The best order of 8 unequal ions in a linear harmonic trap

8 classical particles move on the x axis: 4 of kind A (charge q = 1, trap energy 0.5x²) and 4 of kind B (charge q = 3, trap energy 1.5x²). A pair at distance r adds qq′/r. Find the order in the ground state, and enclose its energy E₀.

Bounds, including the cost of other orders, are rounded outwards (lower ones down, upper ones up), and the closest rival's energy down and its slack up. Percentages come from the printed bounds.

Clusters first. Write each trap energy as kx²/2. The k total 16, so Lagrange's identity bounds the trap energy below by Σ_pairs kk′r²/32, and each pair can be minimized alone.
pair | number | energy | best r | minimum
AA | 6 | (1/32)r² + 1/r | 2.52 | 0.5953
AB | 16 | (3/32)r² + 3/r | 2.52 | 1.7858
BB | 6 | (9/32)r² + 9/r | 2.52 | 5.3575
So E₀ ≥ 64.28. The sum of a triple's three such pair energies has the minimum (certified as below) AAA 1.992 (×4), ABA 4.467 (×24), ABB 9.672 (×24), BBB 17.932 (×4). Each pair lies in 6 triples, and dividing the total by 6 gives E₀ ≥ 69.83. The 70 clusters of 4, divided by 15, give 74.35. The 56 clusters of 5, divided by 20, give 78.15.

In a fixed order each pair energy is convex in x′ − x, so it lies above its tangent at trial positions, a constant force qq′/r². The particles then decouple. With G the net force on one from the others, minimizing kx²/2 − Gx gives E ≥ E_trial − Σ (kx − G)²/(2k) for that whole order. Take AABBBBAA at −3.44, −2.68, −1.72, −0.56, 0.56, 1.72, 2.68, 3.44. For each later particle, a row gives the distance, the pair energy and the force on that particle.
A₁ | 0.76, 1.31579, 1.731 | 1.72, 1.74419, 1.014 | 2.88, 1.04167, 0.362 | 4, 0.75, 0.188 | 5.16, 0.5814, 0.113 | 6.12, 0.1634, 0.027 | 6.88, 0.14535, 0.021
A₂ | 0.96, 3.125, 3.255 | 2.12, 1.41509, 0.667 | 3.24, 0.92593, 0.286 | 4.4, 0.68182, 0.155 | 5.36, 0.18657, 0.035 | 6.12, 0.1634, 0.027
B₃ | 1.16, 7.75862, 6.688 | 2.28, 3.94737, 1.731 | 3.44, 2.61628, 0.761 | 4.4, 0.68182, 0.155 | 5.16, 0.5814, 0.113
B₄ | 1.12, 8.03571, 7.175 | 2.28, 3.94737, 1.731 | 3.24, 0.92593, 0.286 | 4, 0.75, 0.188
B₅ | 1.16, 7.75862, 6.688 | 2.12, 1.41509, 0.667 | 2.88, 1.04167, 0.362
B₆ | 0.96, 3.125, 3.255 | 1.72, 1.74419, 1.014
A₇ | 0.76, 1.31579, 1.731
particle | G | kx | slack
A₁ | −3.456 | −3.44 | 0.00013
A₂ | −2.694 | −2.68 | 9.8×10⁻⁵
B₃ | −5.179 | −5.16 | 6.0×10⁻⁵
B₄ | −1.663 | −1.68 | 4.8×10⁻⁵
B₅ | 1.663 | 1.68 | 4.8×10⁻⁵
B₆ | 5.179 | 5.16 | 6.0×10⁻⁵
A₇ | 2.694 | 2.68 | 9.8×10⁻⁵
A₈ | 3.456 | 3.44 | 0.00013
The rows' pair energies sum to 5.7418 + 6.49781 + 15.58549 + 13.65901 + 10.21538 + 4.86919 + 1.31579, and the trap adds 28.83200. The minimum for AABBBBAA is therefore in [86.7157, 86.7165].

trial for AABBBBAA | lower | upper | gap/E₀
equal spacing 1 from −3.5, matched to the equilibrium | 79.8 | 87.9 | 9.3%
equilibrium rounded to 0.1 | 84.7 | 86.9 | 2.5%
equilibrium rounded to 0.01 | 86.71579 | 86.71644 | 0.00075%
equilibrium rounded to 0.001 | 86.716264 | 86.716281 | 2.0×10⁻⁵%
Measured from the final upper bound, the cluster bounds leave 26%, 19%, 14% and 9.9%.

The closest rival, AAABBBBA, taken at −3.52, −2.79, −2.16, −1.28, −0.16, 0.97, 2.18, 3.32, has the unbalanced forces −0.023, 0.037, 0.097, −0.218, 0.164, −0.107, 0.067, 0.003, so it can't go below its energy less its slack, 86.974 − 0.021 = 86.953. Certifying all 38 orders (up to reflection) at their equilibria, in interval arithmetic, took 0.09 s. The table has the lowest 14 and the highest two.
rank | order | spacings | E, at least
1 | AABBBBAA | 0.76, 0.96, 1.16, 1.12, 1.16, 0.96, 0.76 | 86.716279
2 | AAABBBBA | 0.73, 0.63, 0.87, 1.13, 1.13, 1.21, 1.14 | 86.973
3 | AABBBABA | 0.76, 0.96, 1.16, 1.11, 0.83, 0.87, 1.13 | 87.086
4 | AABABBBA | 0.76, 0.95, 0.83, 0.80, 1.12, 1.21, 1.14 | 87.167
5 | AABBABBA | 0.76, 0.96, 1.15, 0.79, 0.80, 1.20, 1.14 | 87.221
6 | ABABBABA | 1.12, 0.87, 0.82, 1.10, 0.82, 0.87, 1.12 | 87.460
7 | ABABABBA | 1.12, 0.86, 0.82, 0.79, 0.80, 1.20, 1.13 | 87.604
8 | AAABBBAB | 0.73, 0.63, 0.87, 1.12, 1.11, 0.86, 0.93 | 87.615
9 | ABAABBBA | 1.12, 0.84, 0.54, 0.78, 1.11, 1.21, 1.14 | 87.656
10 | AAAABBBB | 0.72, 0.61, 0.57, 0.82, 1.11, 1.14, 1.30 | 87.79
11 | AABABBAB | 0.76, 0.95, 0.82, 0.80, 1.11, 0.86, 0.93 | 87.81
12 | AAABBABB | 0.73, 0.63, 0.87, 1.11, 0.80, 0.81, 1.28 | 87.84
13 | AABBBAAB | 0.76, 0.96, 1.16, 1.10, 0.80, 0.56, 0.90 | 87.84
14 | ABBAABBA | 1.13, 1.19, 0.77, 0.51, 0.77, 1.19, 1.13 | 87.85
37 | BABAAABB | 0.92, 0.84, 0.75, 0.49, 0.50, 0.77, 1.26 | 89.58
38 | BBAAAABB | 1.26, 0.77, 0.49, 0.48, 0.49, 0.77, 1.26 | 89.99
The first equilibrium's energy is at most 86.716280. So 86.716279 ≤ E₀ ≤ 86.716280, and the ground state is AABBBBAA. Any inequivalent order costs at least 0.25 more, about 0.29% of E₀.